Certifying the spin gap of 1,4-naphthoquinodimethane in the Hubbard model

The molecule is C₁₂H₁₀, with the SMILES C=C1C=CC(=C)C2=CC=CC=C12. Its 12 carbons, numbered in that order, have one π orbital each, and the 13 bonds are 1–2–3–4–5–6, 7–8–9–10–11–12, 2–12, 5–7 and 7–12. The Hamiltonian is H = −t Σ hᵢⱼ + U Σ nᵢ↑nᵢ↓, where hᵢⱼ = Σσ (c†ᵢσ cⱼσ + h.c.) hops along a bond. Here t = 1 and U = 4, so energies are in units of t.

For 12 π electrons in this finite lattice model, E(S) is the lowest energy with total spin S. Which spin lies lowest, and by how much?

Bounds are rounded outwards (lower ones down, upper ones up). Gaps and ratios come from the rounded numbers.

The Hückel levels are ±2.3928, ±1.6977, ±1.5869, ±1, ±0.8631 and ±0.3595, so 12 free electrons close a shell below a gap of 0.7190. Atom by atom, the frontier orbitals are (0.55, 0.20, −0.31, −0.31, 0.20, 0.55, −0.17, −0.09, 0.14, 0.14, −0.09, −0.17) at −0.3595 and (0.55, −0.20, −0.31, 0.31, 0.20, −0.55, 0.17, −0.09, −0.14, 0.14, 0.09, −0.17) at 0.3595. Atoms 1, 3, 5, 8, 10 and 12 form one sublattice, against six in the other, so Lieb's theorem gives S = 0, but not the size of the gap. The table has the first four of the seven possible spins.

S | multiplets | free electrons | E(S) ≤ (Lanczos vector)
0 | 226,512 | −15.80 | −7.356
1 | 382,239 | −15.08 | −7.048
2 | 196,625 | −13.35 | −6.324
3 | 44,044 | −11.35 | −5.239

The trial states suggest Δ = E(1) − E(0) ≈ 0.308, but a positive lower bound on Δ needs a lower bound on E(1) above −7.356. We minimize ⟨H⟩ over moments for which ⟨A†B⟩ is a positive semidefinite matrix, and verify the dual solution in interval arithmetic. The sector enters as ⟨A†Z⟩ = 0 for Z = Σnᵢ − 12 and the total Sᶻ − S and S⁺, which annihilate a multiplet's top state. Moments are averaged over particle–hole conjugation and the symmetry (1↔6, 2↔5, 3↔4, 7↔12, 8↔11, 9↔10). Rung 0 draws A and B from 1, cᵢσ, nᵢ, nᵢ↑nᵢ↓, cᵢ↑cᵢ↓ and the spins Sᵢ, and each later rung adds a family, all together with adjoints, spin-rotated images and i ↔ j.

rung | added | moments | seconds | E(0) ≥ | E(1) ≥ | Δ ≥ | Δ ≤
0 | – | 171 and 294 | 0.2 | −15.800 | −15.081 | −7.725 | 8.752
1 | nᵢ↓cᵢ↑ on the 12 atoms | 222 and 396 | 0.3 | −8.475 | −8.129 | −0.773 | 1.427
2 | Sᶻᵢcⱼ↑ + S⁻ᵢcⱼ↓ on the 13 bonds | 426 and 826 | 1.1 | −7.866 | −7.576 | −0.220 | 0.818
3 | Sᶻᵢcₖ↑ + S⁻ᵢcₖ↓ on the 18 pairs i, k two bonds apart | 954 and 1918 | 7.2 | −7.655 | −7.427 | −0.071 | 0.607
4 | nᵢcⱼ↑ on the 13 bonds | 1428 and 2927 | 26 | −7.642 | −7.402 | −0.046 | 0.594
5 | c†ᵢσ cⱼσ′ and cᵢσ cⱼσ′ on the 13 bonds | 1688 and 3456 | 43 | −7.638 | −7.394 | −0.038 | 0.590

No rung proves Δ > 0: the last leaves 0.346 between the bounds on E(1), which is 1.1 times the expected gap. The differences of each rung's two lower bounds, 0.346, 0.290, 0.228, 0.240 and 0.244 from rung 1 on, are only estimates. At rung 3, a rotation-invariant mixture with only ⟨S²⟩ ≥ 2 has 954 moments and gives E(1) ≥ −7.653, a loss of 0.226. Keeping Sᶻ = 1 but dropping the condition on S⁺ gives −7.428, a loss of 0.001.

Some uncertified moments at rung 5, beside the symmetry-averaged trial states', are:

moment | S = 0, optimum | S = 0, trial | S = 1, optimum | S = 1, trial
⟨Sᶻ₁⟩ | 0.000 | 0.000 | 0.332 | 0.375
⟨Sᶻ₂⟩ | 0.000 | 0.000 | −0.013 | −0.024
⟨Sᶻ₃⟩ | 0.000 | 0.000 | 0.085 | 0.102
⟨Sᶻ₇⟩ | 0.000 | 0.000 | 0.037 | 0.029
⟨Sᶻ₈⟩ | 0.000 | 0.000 | 0.027 | 0.003
⟨Sᶻ₉⟩ | 0.000 | 0.000 | 0.032 | 0.015
⟨h₁₂⟩ | 1.099 | 1.178 | 0.835 | 0.778
⟨h₂₃⟩ | 0.805 | 0.744 | 0.964 | 1.016
⟨h₂,₁₂⟩ | 0.736 | 0.665 | 0.824 | 0.799
⟨h₃₄⟩ | 1.213 | 1.218 | 0.996 | 0.900
⟨h₇₈⟩ | 0.994 | 0.987 | 0.946 | 0.916
⟨h₇,₁₂⟩ | 0.946 | 0.972 | 0.880 | 0.920
⟨h₈₉⟩ | 1.078 | 1.080 | 1.077 | 1.118
⟨h₉,₁₀⟩ | 1.018 | 1.022 | 0.980 | 0.961
electrons per orbital at −0.8631 | 1.707 | 1.706 | 1.659 | 1.672
electrons per orbital at −0.3595 | 1.472 | 1.502 | 1.138 | 1.064
electrons per orbital at 0.3595 | 0.528 | 0.498 | 0.862 | 0.936
electrons per orbital at 0.8631 | 0.293 | 0.294 | 0.341 | 0.328

For other values of U the first rungs give these lower bounds on Δ.

U | E(0) ≤ | E(1) ≤ | difference | rung 1 | rung 2 | rung 3
1 | −13.029 | −12.487 | 0.542 | 0.364 | 0.452 | 0.479
2 | −10.712 | −10.283 | 0.429 | −0.088 | 0.185 | 0.246
8 | −4.164 | −3.984 | 0.180 | −1.005 | −0.395 | −0.166
16 | −2.162 | −2.070 | 0.092 | −0.687 | −0.263 | −0.080